Spectral gap of a quantum graph with 13 vertices and 20 wires

The wires are AB, AC, AJ, BC, BD, BE, CI, CJ, DG, DL, EF, EH, FH, FI, GI, GJ, HK, IJ, IK, KM of length 1. The Hamiltonian is −d²/dx², with ψ continuous and outgoing slopes that add up to zero at each vertex, so λ₁ = 0. Bound the gap λ₂. How far does it rise when two vertices are merged?

Bounds are rounded outwards (lower ones down, upper ones up). Percentages and ratios come from the printed bounds.

Cutting DL or KM disconnects the graph, so rearrangement compares it only with an interval of the same length 20 (Nicaise): λ₂ ≥ π²/400 ≥ 0.0246.

From above, take ψ linear on each wire, with A = −5, B = −4, C = −4, D = −8, E = 5, F = 6, G = −5, H = 9, I = 1, J = −4, K = 9, L = −10, M = 12.

wire | ℓ | ∫ψ′² | ∫ψ | ∫ψ²
AB | 1 | 1 | −9/2 | 61/3
AC | 1 | 1 | −9/2 | 61/3
AJ | 1 | 1 | −9/2 | 61/3
BC | 1 | 0 | −4 | 16
BD | 1 | 16 | −6 | 112/3
BE | 1 | 81 | 1/2 | 7
CI | 1 | 25 | −3/2 | 13/3
CJ | 1 | 0 | −4 | 16
DG | 1 | 9 | −13/2 | 43
DL | 1 | 4 | −9 | 244/3
EF | 1 | 1 | 11/2 | 91/3
EH | 1 | 16 | 7 | 151/3
FH | 1 | 9 | 15/2 | 57
FI | 1 | 25 | 7/2 | 43/3
GI | 1 | 36 | −2 | 7
GJ | 1 | 1 | −9/2 | 61/3
HK | 1 | 0 | 9 | 81
IJ | 1 | 25 | −3/2 | 13/3
IK | 1 | 64 | 5 | 91/3
KM | 1 | 9 | 21/2 | 111
all | 20 | 324 | −4 | 672

With its mean removed, λ₂ ≤ 324/(672 − (−4)²/20) = 405/839 ≤ 0.4828.

On all such functions, ∫ψ′² − 0.45∫ψ² has the diagonal (2.55, 3.4, 3.4, 2.55, 2.55, 2.55, 2.55, 2.55, 4.25, 3.4, 2.55, 0.85, 0.85) and the off-diagonals −1.075 for ℓ = 1. Of its pivots 2.55, 2.95, 2.15, 2.01, 1.87, 1.93, 1.92, 0.400, −4.21, 11.2, 2.01, 0.350, 0.114, one is negative, so these functions' gap exceeds 0.45. The rest of a general ψ vanishes at the vertices, adds its energy without a cross term, and costs at least π². By Cauchy–Schwarz, 1/λ₂ ≤ 1/0.45 + 1/π², so λ₂ ≥ 0.4303. Dividing the wires into equal elements, the same two arguments give:

length | nodes | lower | upper | width/upper | time
1 | 13 | 0.457 | 0.480 | 4.8% | 1 ms
1/2 | 33 | 0.4609 | 0.4665 | 1.2% | 2 ms
1/4 | 73 | 0.4617 | 0.4631 | 0.30% | 4 ms
1/8 | 153 | 0.46188 | 0.46223 | 0.076% | 10 ms

On a wire of length ℓ, a solution of energy k² is fixed by its end values, which allows an exact count. The number of levels below k² is Σ⌊kℓ/π⌋ plus the number of negative Gaussian pivots of the vertex matrix with diagonal Σ cot kℓ and off-diagonals −1/sin kℓ.

Here every kℓ is below π, so only the pivots count.

k | pivots, A to M | count
0.67966 | 3.71, 4.27, 3.06, 2.88, 2.65, 2.76, 2.73, 0.299, −19.3, 11.6, 2.74, 0.453, 5.9×10⁻⁵ | 1
0.67967 | 3.71, 4.27, 3.06, 2.88, 2.65, 2.76, 2.73, 0.299, −19.4, 11.6, 2.74, 0.453, −3.9×10⁻⁵ | 2

The count alone gives 0.461937 ≤ λ₂ ≤ 0.461952, and its lower bound is 19 times the first one.

Merging is one constraint, so the new gap lies between λ₂ and λ₃. The same count gives λ₃ ≤ 0.8564, and is repeated for eight of the 78 pairs, starting where the trial ψ differs most.

merged | trial ψ at its vertices | new λ₂ ≥ | new λ₂ ≤ | change of midpoint
L with M | −10, 12 | 0.62830 | 0.62831 | +36%
J with M | −4, 12 | 0.61126 | 0.61127 | +32%
D with E | −8, 5 | 0.62185 | 0.62186 | +35%
F with J | 6, −4 | 0.59505 | 0.59506 | +29%
F with M | 6, 12 | 0.47798 | 0.47799 | +3.5%
D with J | −8, −4 | 0.47602 | 0.47603 | +3.0%
A with B | −5, −4 | 0.46463 | 0.46464 | +0.58%
H with K | 9, 9 | 0.46229 | 0.46230 | +0.08%

Among these, the largest rise is 36%, for L with M.